A ladder of bounds on the lowest ¹A′, ³A′ and ³A″ levels of LiHeH⁴⁺ (triangle with sides R and 3R/2 at 120°, R = 1.25 bohr)

Two electrons move in the continuum around fixed nuclei: Li is a distance R from He and H is 3R/2 from it, at an angle of 120°, where R = 1.25. In atomic units Ĥ = h₁ + h₂ + 1/r₁₂, with h = −∇²/2 − 3/r_Li − 2/r_He − 1/r_H. Energies omit the nuclear repulsion, 6/1.25 + 2/1.875 + 3/2.724 ≈ 6.968. The point group is Cs, with Li at (0.83, 0, 0), He at (−0.35, −0.41, 0) and H at (−1.77, 0.82, 0). In each of the sectors ¹A′ (totally symmetric), ³A′ and ³A″ (transforming like z), the levels are E₀ ≤ E₁ ≤ …, with each multiplet counted once. Enclose E₀.

Bounds are rounded outwards (lower ones and ρ down, upper ones up). Percentage gaps come from the printed numbers.

The simplest bound unites the centres. With the hydrogen-like g_A = −∇²/2 − 6/r_A, h = (1/2)g_Li + (1/3)g_He + (1/6)g_H, so dropping the repulsion and filling each g's shells gives at least −36 for singlets (1s²) and −22.5 for triplets (1s 2s). The states of h below −1.41 are counted by the eigenvalues above 1 of its Birman–Schwinger kernel. Expanding that in 1518 Sturmians, with a bound on the rest, shows that eigenvalue number 14 is at most 0.975, so there are only 13: 9×a′ + 4×a″. Gaussian orbitals |i⟩ approximate those, and 6×a′ + 2×a″ more allow for correlation. Bounds on their residuals prove h ≥ Σ eᵢ|i⟩⟨i| − 1.41(1 − P), where P projects on all 21. These are the main ones used below, with their radius about the centre of charge, their mean inverse distance from each kind of centre (which shows where they sit) and their e:

orbital | √⟨r²⟩ | ⟨1/r_Li⟩ | ⟨1/r_He⟩ | ⟨1/r_H⟩ | e
1a′ | 0.936 | 2.85 | 0.94 | 0.38 | −6.568
2a′ | 0.944 | 1.09 | 2.08 | 0.52 | −4.547
3a′ | 1.50 | 0.77 | 0.78 | 0.63 | −2.913
1a″ | 1.46 | 0.86 | 0.78 | 0.41 | −2.816
4a′ | 2.0 | 0.67 | 0.67 | 0.70 | −2.471
5a′ | 2.0 | 0.78 | 0.53 | 0.63 | −2.268
2a″ | 2.1 | 0.59 | 0.59 | 0.47 | −1.859
3a″ | 2.3 | 0.49 | 0.51 | 0.39 | −1.649
4a″ | 3.0 | 0.45 | 0.44 | 0.30 | −1.462

¹A′ has 15·16/2 (a′⊗a′) + 6·7/2 (a″⊗a″) = 141 configurations. ³A′ has 15·14/2 (a′⊗a′) + 6·5/2 (a″⊗a″) = 120 configurations. ³A″ has 15·6 (a′⊗a″) = 90 configurations. Without repulsion a configuration has its bare energy, the sum of its e. A state with an electron outside P is only known to lie above −6.568 − 1.41 = −7.978, a ceiling on every bound from these orbitals. Bazley's projection restores part of the repulsion: by Cauchy–Schwarz, 1/r₁₂ is at least the operator that is (Q r₁₂ Q)⁻¹ on a set Q of configurations and 0 elsewhere, so that replacement lowers every level.

Alone in Q, a configuration is lifted by 1/⟨r₁₂⟩, which is less than its true ⟨1/r₁₂⟩, while the others stay at their bare energies. The lowest few are:

sector | configuration | bare | ⟨r₁₂⟩ | bare + 1/⟨r₁₂⟩ | ⟨1/r₁₂⟩
¹A′ | (1a′)² | −6.568 − 6.568 = −13.136 | 0.7785 | −11.85 | 1.77
¹A′ | 1a′ 2a′ | −6.568 − 4.547 = −11.115 | 1.206 | −10.29 | 1.15
¹A′ | 1a′ 3a′ | −6.568 − 2.913 = −9.481 | 1.608 | −8.86 | 0.819
¹A′ | (2a′)² | −4.547 − 4.547 = −9.094 | 1.089 | −8.18 | 1.29
³A′ | 1a′ 2a′ | −6.568 − 4.547 = −11.115 | 1.432 | −10.42 | 0.789
³A′ | 1a′ 3a′ | −6.568 − 2.913 = −9.481 | 1.704 | −8.89 | 0.704
³A′ | 1a′ 4a′ | −6.568 − 2.471 = −9.039 | 2.081 | −8.56 | 0.598
³A′ | 1a′ 5a′ | −6.568 − 2.268 = −8.836 | 2.039 | −8.35 | 0.593
³A″ | 1a′ 1a″ | −6.568 − 2.816 = −9.384 | 1.534 | −8.73 | 0.770
³A″ | 1a′ 2a″ | −6.568 − 1.859 = −8.427 | 2.181 | −7.97 | 0.558
³A″ | 1a′ 3a″ | −6.568 − 1.649 = −8.217 | 2.347 | −7.79 | 0.494
³A″ | 1a′ 4a″ | −6.568 − 1.462 = −8.030 | 2.859 | −7.68 | 0.432

With Q made of all configurations of the lowest orbitals (7.9 s in all), each sector's first two levels are bounded as follows:

orbitals | size of Q in ¹A′ | E₀ ≥ | E₁ ≥ | size of Q in ³A′ | E₀ ≥ | E₁ ≥ | size of Q in ³A″ | E₀ ≥ | E₁ ≥
1 | 1 | −11.852 | −11.115 | 0 | −11.115 | −9.481 | 0 | −9.384 | −8.427
2 | 3 | −11.814 | −10.207 | 1 | −10.417 | −9.481 | 0 | −9.384 | −8.427
3 | 6 | −11.812 | −10.205 | 3 | −10.416 | −9.039 | 0 | −9.384 | −8.427
4 | 7 | −11.809 | −10.205 | 3 | −10.416 | −9.039 | 3 | −8.732 | −8.427
6 | 16 | −11.778 | −10.184 | 10 | −10.403 | −8.891 | 5 | −8.726 | −8.427
9 | 31 | −11.773 | −10.168 | 22 | −10.393 | −8.888 | 14 | −8.718 | −8.217
13 | 55 | −11.771 | −10.167 | 42 | −10.392 | −8.877 | 36 | −8.704 | ceiling
17 | 101 | −11.707 | −10.109 | 84 | −10.367 | −8.868 | 52 | −8.700 | ceiling
21 | 141 | −11.666 | −10.077 | 120 | −10.356 | −8.858 | 90 | −8.675 | ceiling

For a normalized ψ of K symmetrized correlated Gaussians, λ = ⟨Ĥ⟩ is an upper bound and r = (Ĥ − λ)ψ is the residual. If λ < ρ ≤ E₁, then (Ĥ − E₀)(Ĥ − ρ) ≥ 0, which gives Temple's E₀ ≥ λ − ‖r‖²/(ρ − λ). Even with half its kinetic energy, h is certified to stay above −12.1. So with T the electrons' kinetic energy and any s > 0, Ĥ + c ≥ (T + s)/2 for c = 24.2 + s/2. Dividing the product by Ĥ + c discounts the residual's short wavelengths, and gives the weighted bound E₀ ≥ λ − μ(ρ + c)/(ρ − λ) for a certified μ ≥ 2⟨r|(T + s)⁻¹|r⟩. Both norms are rounded up far enough to cover the rounding of λ.

¹A′ has ρ = −10.077, s = 5 and c = 26.7:

K | λ | ‖r‖² | μ | Temple's bound | weighted bound | seconds
4 | −11.390 | 26.1 | 0.247 | −31.3 | −14.518 | 0.09
8 | −11.503 | 17.2 | 0.0811 | −23.6 | −12.449 | 0.2
16 | −11.532 | 8.89 | 0.0187 | −17.65 | −11.746 | 0.4
32 | −11.5399 | 4.69 | 0.00274 | −14.75 | −11.5711 | 0.9
64 | −11.54092 | 2.07 | 0.000322 | −12.96 | −11.54458 | 2.6
128 | −11.541040 | 0.677 | 2.80×10⁻⁵ | −12.004 | −11.541358 | 7.4
256 | −11.5410496 | 0.327 | 3.62×10⁻⁶ | −11.765 | −11.5410908 | 23

In the last row ρ − λ = 1.4640496, so the weighted bound subtracts 3.62×10⁻⁶·16.623/1.4640496 ≤ 0.0000412.

³A′ has ρ = −8.858, s = 5 and c = 26.7:

K | λ | ‖r‖² | μ | Temple's bound | weighted bound | seconds
4 | −10.208 | 22.5 | 0.200 | −26.9 | −12.852 | 0.05
8 | −10.294 | 14.9 | 0.0677 | −20.7 | −11.136 | 0.1
16 | −10.323 | 7.87 | 0.0167 | −15.70 | −10.527 | 0.3
32 | −10.3317 | 4.16 | 0.00357 | −13.16 | −10.3750 | 0.6
64 | −10.33313 | 1.93 | 0.000412 | −11.65 | −10.33812 | 1.8
128 | −10.333280 | 0.797 | 4.33×10⁻⁵ | −10.874 | −10.333804 | 5.7
256 | −10.3332951 | 0.324 | 6.52×10⁻⁶ | −10.553 | −10.3333740 | 21

In the last row ρ − λ = 1.4752951, so the weighted bound subtracts 6.52×10⁻⁶·17.842/1.4752951 ≤ 0.0000789.

³A″ has ρ = −7.978, s = 5 and c = 26.7:

K | λ | ‖r‖² | μ | Temple's bound | weighted bound | seconds
4 | −8.549 | 15.1 | 0.120 | −35.0 | −12.484 | 0.09
8 | −8.622 | 10.6 | 0.0466 | −25.1 | −9.977 | 0.2
16 | −8.644 | 5.44 | 0.0125 | −16.82 | −8.996 | 0.5
32 | −8.6506 | 2.83 | 0.00229 | −12.86 | −8.7144 | 1.5
64 | −8.6514 | 1.75 | 0.000504 | −11.26 | −8.6655 | 4.4
128 | −8.65167 | 0.512 | 0.000113 | −9.412 | −8.65482 | 13
256 | −8.651712 | 0.414 | 2.98×10⁻⁵ | −9.267 | −8.652541 | 48

In the last row ρ − λ = 0.673712, so the weighted bound subtracts 2.98×10⁻⁵·18.722/0.673712 ≤ 0.000829.

Here are the lower bounds together. In brackets is each one's gap to the best upper bound, relative to the ionization energy (the ion's ground energy, from a separate trial function, less this level's upper bound: −6.560 + 11.541 = 4.981 for ¹A′, −6.560 + 10.333 = 3.773 for ³A′, −6.560 + 8.651 = 2.091 for ³A″).

method | ¹A′ | ³A′ | ³A″
united centres | −36 (491%) | −22.5 (322%) | −22.5 (662%)
bare | −13.136 (32%) | −11.115 (21%) | −9.384 (35%)
Bazley, one configuration | −11.852 (6.2%) | −10.417 (2.2%) | −8.733 (3.9%)
Bazley, 21 orbitals | −11.666 (2.5%) | −10.356 (0.60%) | −8.675 (1.1%)
Temple | −11.765 (4.5%) | −10.553 (5.8%) | −9.267 (29%)
weighted | −11.5410908 (0.00083%) | −10.3333740 (0.0021%) | −8.652541 (0.040%)
E₀ ∈ | [−11.5410908, −11.5410496] | [−10.3333740, −10.3332951] | [−8.652541, −8.651712]

³A′ − ¹A′ is in [1.2076756, 1.2077957], and the first row whose bound on ³A′ proves that order is "bare". ³A″ − ¹A′ is in [2.8885086, 2.8893788], and the first row whose bound on ³A″ proves that order is "bare". Adding at least 6.967 for the centres puts ¹A′ above −4.575, at least 2.647 above separated ground-state Li⁺ + He²⁺ + H⁺ (at most −(3 − 5/16)² ≤ −7.222, by a screened 1s² trial function). Adding at least 6.967 for the centres puts ³A′ above −3.367, at least 3.133 above separated ground-state Li²⁺ + He⁺ + H⁺ (−9/2 − 2 = −6.5). The lowest triplet is ³A′, as the same methods give ³A″ ≥ −8.652541. The last trial functions have these means, which are not bounds (Σ runs over the electrons, and equivalent centres are averaged):

state | kinetic energy | r₁₂ | 1/r₁₂ | Σ1/r_Li | Σ1/r_He | Σ1/r_H
¹A′ | 6.846 | 0.970 | 1.391 | 4.900 | 2.140 | 0.798
³A′ | 7.386 | 1.50 | 0.750 | 3.872 | 2.968 | 0.919
³A″ | 5.505 | 1.74 | 0.676 | 3.556 | 1.681 | 0.804